Intermediate Hamiltonians for a Klapisch-type model potential

In the continuum in three dimensions, H = −½∇² + V(r) in atomic units, with V(r) = −(1 + 10e^(−4r) + 10r e^(−2r))/r. Bound the lowest level E with ℓ = 0 and with ℓ = 1, by splitting off a solvable Coulomb Hamiltonian H₀ and projecting the rest on N functions. Errors, in brackets, are relative to the binding energy.

Bounds are rounded outwards (lower ones down, upper ones up), and the Sturmians' κ and Z in the safe direction. Errors come from the printed numbers.

Write H = H₀ + W with W > 0. By Cauchy–Schwarz, W ≥ Σ|i⟩(B⁻¹)ᵢⱼ⟨j| for any N functions, where Bᵢⱼ = ⟨i|1/W|j⟩. Bazley takes H₀'s lowest eigenstates, so the levels are bounded below by those of an N×N matrix, but capped at the first level of H₀ that is left out. Ritz's upper bound uses ⟨i|W|j⟩ in place of B⁻¹. Integrals and eigenvalues are enclosed in interval arithmetic, and errors are measured from the middle of a validated node count's interval. The tables give that matrix's lowest eigenvalue, the cap, and the resulting bounds.

For ℓ = 0, −37.1012616 < E < −37.1012615, and the next level is between −2.4889 and −2.4888. The base potential −11/r leaves W = 10(1/r − e^(−2r) − e^(−4r)/r). H₀'s levels begin −60.5, −121/8 and −121/18, and its first two reduced radial functions are r e^(−11r) and (1 − 11r/2)r e^(−11r/2). In the first, ⟨1/W⟩ ≈ 0.0432397, whose inverse 23.1269 replaces ⟨W⟩ = 3437225/146016 ≈ 23.5401. For N = 2, with normalized functions, B ≈ [[0.0432397, −0.00408001], [−0.00408001, 0.0777623]] and B⁻¹ ≈ [[23.2420, 1.21945], [1.21945, 12.9237]].
N | matrix's lowest | cap | lower | Ritz | lower, next level
1 | −37.373 | −121/8 | −37.38 (0.75%) | −36.95 (0.41%) | −15.2 (511%)
2 | −37.3004 | −121/18 | −37.31 (0.56%) | −37.036 (0.18%) | −6.73 (170%)
3 | −37.284 | −121/32 | −37.29 (0.51%) | −37.047 (0.15%) | −3.79 (52%)
4 | −37.278 | −2.42 | −37.28 (0.48%) | −37.052 (0.13%) | −2.534 (1.8%)
6 | −37.274 | −121/98 | −37.28 (0.48%) | −37.055 (0.12%) | −2.534 (1.8%)

Bound Coulomb states are not complete, but the Sturmians Sₙ, which are r e^(−κr) times Laguerre polynomials orthonormal in the weight 1/r, are. With a base −Z/r, they make H₀ + ½κ² diagonal, with entries κ(n + 1) − Z for n = 0, 1, …. Projecting W on Sₙ/r then proves E ≥ −½κ² if that diagonal plus B⁻¹ is positive, and no omitted entry is negative. Any Z ≥ 11 keeps W positive, and Z is taken about as large as the omitted entries allow. The Ritz column uses its own κ, at which −½κ² is its result. For N = 1, κ = 8.634 and Z = 17.2 give the entries −8.566 and 0.068, and B⁻¹ ≈ 8.56657 lifts the first to 0.00057. For N = 2, κ = 8.6158 and Z = 25 give the entries −16.3842, −7.7684 and 0.8474. Then B ≈ [[0.0607286587, 0.00469740092], [0.00469740092, 0.0564965467]], and the sum [[0.1890780, −1.377984], [−1.377984, 10.04637]] has determinant 0.00071.
N | κ | Z | lower | Sturmian Ritz | time
1 | 8.634 | 17.2 | −37.28 (0.48%) | −34.9 (5.9%) | 40 ms
2 | 8.6158 | 25 | −37.117 (0.042%) | −36.94 (0.43%) | 0.1 s
3 | 8.61416 | 34 | −37.10188 (0.0017%) | −37.088 (0.036%) | 0.2 s
4 | 8.6140924 | 43 | −37.101294 (0.000087%) | −37.1000 (0.0034%) | 0.2 s
From below, two Sturmians beat the best result with six bound states.

For ℓ = 1, −1.4381 < E < −1.4380, and the next level is between −0.1228 and −0.1227. With the base −11/r, H₀'s levels begin −121/8, −121/18 and −121/32, and its first two reduced radial functions are r²e^(−11r/2) and (1 − 11r/6)r²e^(−11r/3). In the first, ⟨1/W⟩ ≈ 0.0697594, whose inverse 14.3350 replaces ⟨W⟩ ≈ 15.2093. For N = 2, with normalized functions, B ≈ [[0.06975939, −0.01418306], [−0.01418306, 0.1303604]] and B⁻¹ ≈ [[14.6593, 1.59491], [1.59491, 7.84457]].
N | matrix's lowest | cap | lower | Ritz | lower, next level
1 | −0.790 | −121/18 | −6.73 (368%) | 0.09 (106%) | −6.73 (5380%)
2 | −1.4533 | −121/32 | −3.79 (164%) | −1.411 (1.9%) | −3.79 (2990%)
3 | −1.4547 | −2.42 | −2.42 (68%) | −1.412 (1.8%) | −2.42 (1870%)
4 | −1.4549 | −121/72 | −1.69 (18%) | −1.415 (1.6%) | −1.69 (1280%)
6 | −1.4549 | −121/128 | −1.455 (1.2%) | −1.417 (1.5%) | −0.946 (671%)
The cap sets the lower bound on E at N = 1, 2, 3 and 4.

With Sturmians, the entries are κ(n + 2) − Z. For N = 1, κ = 3.67 and Z = 11 give the entries −3.66 and 0.01, and B⁻¹ ≈ 6.19806 lifts the first to 2.5. For N = 2, κ = 2.75 and Z = 11 give the entries −5.5, −2.75 and 0. Then B ≈ [[0.1428096, 0.02742367], [0.02742367, 0.1436553]], and the sum [[1.76879, −1.38761], [−1.38761, 4.47600]] has determinant 6.0.
N | κ | Z | lower | Sturmian Ritz | time
1 | 3.67 | 11 | −6.74 (369%) | −0.23 (84%) | 50 ms
2 | 2.75 | 11 | −3.79 (164%) | −0.62 (57%) | 0.1 s
3 | 2.2 | 11 | −2.42 (68%) | −1.05 (27%) | 0.2 s
4 | 1.84 | 11 | −1.70 (18%) | −1.24 (14%) | 0.3 s
6 | 1.7043 | 13.6 | −1.453 (1.0%) | −1.387 (3.5%) | 0.5 s
From below, six Sturmians beat the best result with six bound states.